Sharing out the kinetic energy in H₅⁴⁺ as a piece of the body-centred cubic lattice

Nuclei 1–5, each of charge 1, are fixed at (0,1,0), (1,0,1), (2,1,0), (2,1,2) and (3,2,1), in units of 2/√3. An electron in ℝ³, at distances r₁, …, r₅ from them, has H = −½Δ − 1/r₁ − … − 1/r₅ in atomic units. How well do fragments of fewer than 5 nuclei bound its ground energy E from below?

Bounds are rounded outwards (lower ones down, upper ones up). Gaps, and the percentages of them closed, come from the printed bounds.

The point group is C₁, and no two sites are equivalent. The distances are
site | to 1 | to 2 | to 3 | to 4 | to 5
1 | 0 | 2 | 2.31 | 3.27 | 3.83
2 | 2 | 0 | 2 | 2 | 3.27
3 | 2.31 | 2 | 0 | 2.31 | 2
4 | 3.27 | 2 | 2.31 | 0 | 2
5 | 3.83 | 3.27 | 2 | 2 | 0

If H is an average of Hamiltonians with charges on fewer sites, E is at least the average of their ground energies, since H's ground state is a trial state for each of these fragments. Single atoms do best with charge 5 each and the weights 1/5, 1/5, 1/5, 1/5 and 1/5, which gives E ≥ −12.5. For more sites, a search with linear programs picks weights, and charges in steps of 0.5. Beyond pairs it skips some sets of sites, favouring the most spread out. Pairs are certified in spheroidal coordinates, larger fragments by Birman–Schwinger.

With nearest-neighbour pairs:
−½Δ − 3/r₁ − 2/r₂ (sites 2 apart) ≥ −5.510, weight 1/3
−½Δ − 2/r₂ − 3/r₃ (sites 2 apart) ≥ −5.510, weight 1/6
−½Δ − 3/r₃ − 2/r₅ (sites 2 apart) ≥ −5.510, weight 1/6
−½Δ − 3/r₄ − 2/r₅ (sites 2 apart) ≥ −5.510, weight 1/3
The charges add up: (1/3)(3) = 1 on {1}; (1/3)(2) + (1/6)(2) = 1 on {2}; (1/6)(3) + (1/6)(3) = 1 on {3}; (1/3)(3) = 1 on {4}; (1/6)(2) + (1/3)(2) = 1 on {5}. So E ≥ −(1/3)(5.510) − (1/6)(5.510) − (1/6)(5.510) − (1/3)(5.510) ≥ −5.510.

With all pairs:
−½Δ − 2.5/r₁ − 2.5/r₃ (sites 2.31 apart) ≥ −4.296, weight 1/5
−½Δ − 2.5/r₁ − 2.5/r₄ (sites 3.27 apart) ≥ −3.905, weight 1/5
−½Δ − 2.5/r₂ − 2.5/r₅ (sites 3.27 apart) ≥ −3.905, weight 2/5
−½Δ − 2.5/r₃ − 2.5/r₄ (sites 2.31 apart) ≥ −4.296, weight 1/5
The charges add up: (1/5)(2.5) + (1/5)(2.5) = 1 on {1}; (2/5)(2.5) = 1 on {2}; (1/5)(2.5) + (1/5)(2.5) = 1 on {3}; (1/5)(2.5) + (1/5)(2.5) = 1 on {4}; (2/5)(2.5) = 1 on {5}. So E ≥ −(1/5)(4.296) − (1/5)(3.905) − (2/5)(3.905) − (1/5)(4.296) ≥ −4.062.

With triples:
−½Δ − 2/r₁ − 1.5/r₂ − 2/r₄ (sites 2, 3.27, 2 apart) ≥ −3.539, weight 5/31
−½Δ − 1.5/r₁ − 1.5/r₃ − 1.5/r₄ (sites 2.31, 3.27, 2.31 apart) ≥ −2.563, weight 9/31
−½Δ − 1.5/r₁ − 1.5/r₄ − 1.5/r₅ (sites 3.27, 3.83, 2 apart) ≥ −2.496, weight 5/31
−½Δ − 1.5/r₂ − 1/r₃ − 1.5/r₅ (sites 2, 3.27, 2 apart) ≥ −2.267, weight 1/31
−½Δ − 2/r₂ − 1.5/r₃ − 2/r₅ ≥ −3.539, weight 11/31
The charges add up: (5/31)(2) + (9/31)(1.5) + (5/31)(1.5) = 1 on {1}; (5/31)(1.5) + (1/31)(1.5) + (11/31)(2) = 1 on {2}; (9/31)(1.5) + (1/31)(1) + (11/31)(1.5) = 1 on {3}; (5/31)(2) + (9/31)(1.5) + (5/31)(1.5) = 1 on {4}; (5/31)(1.5) + (1/31)(1.5) + (11/31)(2) = 1 on {5}. So E ≥ −(5/31)(3.539) − (9/31)(2.563) − (5/31)(2.496) − (1/31)(2.267) − (11/31)(3.539) ≥ −3.047.

With quadruples:
−½Δ − 1/r₁ − 1/r₂ − 1.5/r₃ − 1.5/r₄ (sites 2, 2.31, 3.27, 2, 2, 2.31 apart) ≥ −2.930, weight 2/7
−½Δ − 0.5/r₁ − 1.5/r₂ − 1/r₃ − 1.5/r₅ (sites 2, 2.31, 3.83, 2, 3.27, 2 apart) ≥ −2.489, weight 2/7
−½Δ − 1/r₁ − 1/r₂ − 1/r₄ − 1/r₅ (sites 2, 3.27, 3.83, 2, 3.27, 2 apart) ≥ −1.961, weight 1/7
−½Δ − 1.5/r₁ − 1.5/r₂ − 1.5/r₄ − 1.5/r₅ ≥ −3.325, weight 2/21
−½Δ − 1.5/r₁ − 1.5/r₃ − 1.5/r₄ − 1.5/r₅ (sites 2.31, 3.27, 3.83, 2.31, 2, 2 apart) ≥ −3.423, weight 4/21
The charges add up: (2/7)(1) + (2/7)(0.5) + (1/7)(1) + (2/21)(1.5) + (4/21)(1.5) = 1 on {1}; (2/7)(1) + (2/7)(1.5) + (1/7)(1) + (2/21)(1.5) = 1 on {2}; (2/7)(1.5) + (2/7)(1) + (4/21)(1.5) = 1 on {3}; (2/7)(1.5) + (1/7)(1) + (2/21)(1.5) + (4/21)(1.5) = 1 on {4}; (2/7)(1.5) + (1/7)(1) + (2/21)(1.5) + (4/21)(1.5) = 1 on {5}. So E ≥ −(2/7)(2.930) − (2/7)(2.489) − (1/7)(1.961) − (2/21)(3.325) − (4/21)(3.423) ≥ −2.798.

All 5 nuclei together, with 8 Sturmian shells each, give −2.597 ≤ E ≤ −2.583 in 1.1 s. Gaps are measured from −2.583.
fragments | site sets tried | lower | gap/(−E) | previous gap closed | added time
atoms | 5 | −12.5 | 384% | – | –
nearest-neighbour pairs | 5 | −5.510 | 113% | 70% | 0.3 s
all pairs | 10 | −4.062 | 57% | 49% | 0.3 s
triples | 6 | −3.047 | 18% | 69% | 20 s
quadruples | 4 | −2.798 | 8.3% | 54% | 26 s

By weight, the chosen pairs are 2.89 apart, against 2.50 over all 10 pairs. Searching again without one pair takes −4.062 to −4.184 for {2,5}, −4.162 for {1,4}, −4.155 for {3,4} and −4.084 for {1,3}. The pair bound lets each fragment choose its own state, with these uncertified moments:
state | ⟨−½Δ⟩ | ⟨1/r⟩ at 1 | ⟨1/r⟩ at 2 | ⟨1/r⟩ at 3 | ⟨1/r⟩ at 4 | ⟨1/r⟩ at 5
{1,3}, charges 2.5, 2.5 | 2.84 | 1.43 | – | 1.43 | – | –
{1,4}, charges 2.5, 2.5 | 3.05 | 1.39 | – | – | 1.39 | –
{2,5}, charges 2.5, 2.5 | 3.05 | – | 1.39 | – | – | 1.39
{3,4}, charges 2.5, 2.5 | 2.84 | – | – | 1.43 | 1.43 | –
all 5 | 0.63 | 0.483 | 0.738 | 0.810 | 0.670 | 0.519
On average they pay 2.97 of kinetic energy for 7.03 of attraction, where the real state pays 0.63 for 3.2.

The nuclei repel by at least 4.239, so the −4.062 from all pairs, unlike the atoms' bound, puts this geometry above −0.5, the energy of hydrogen and 4 distant bare nuclei.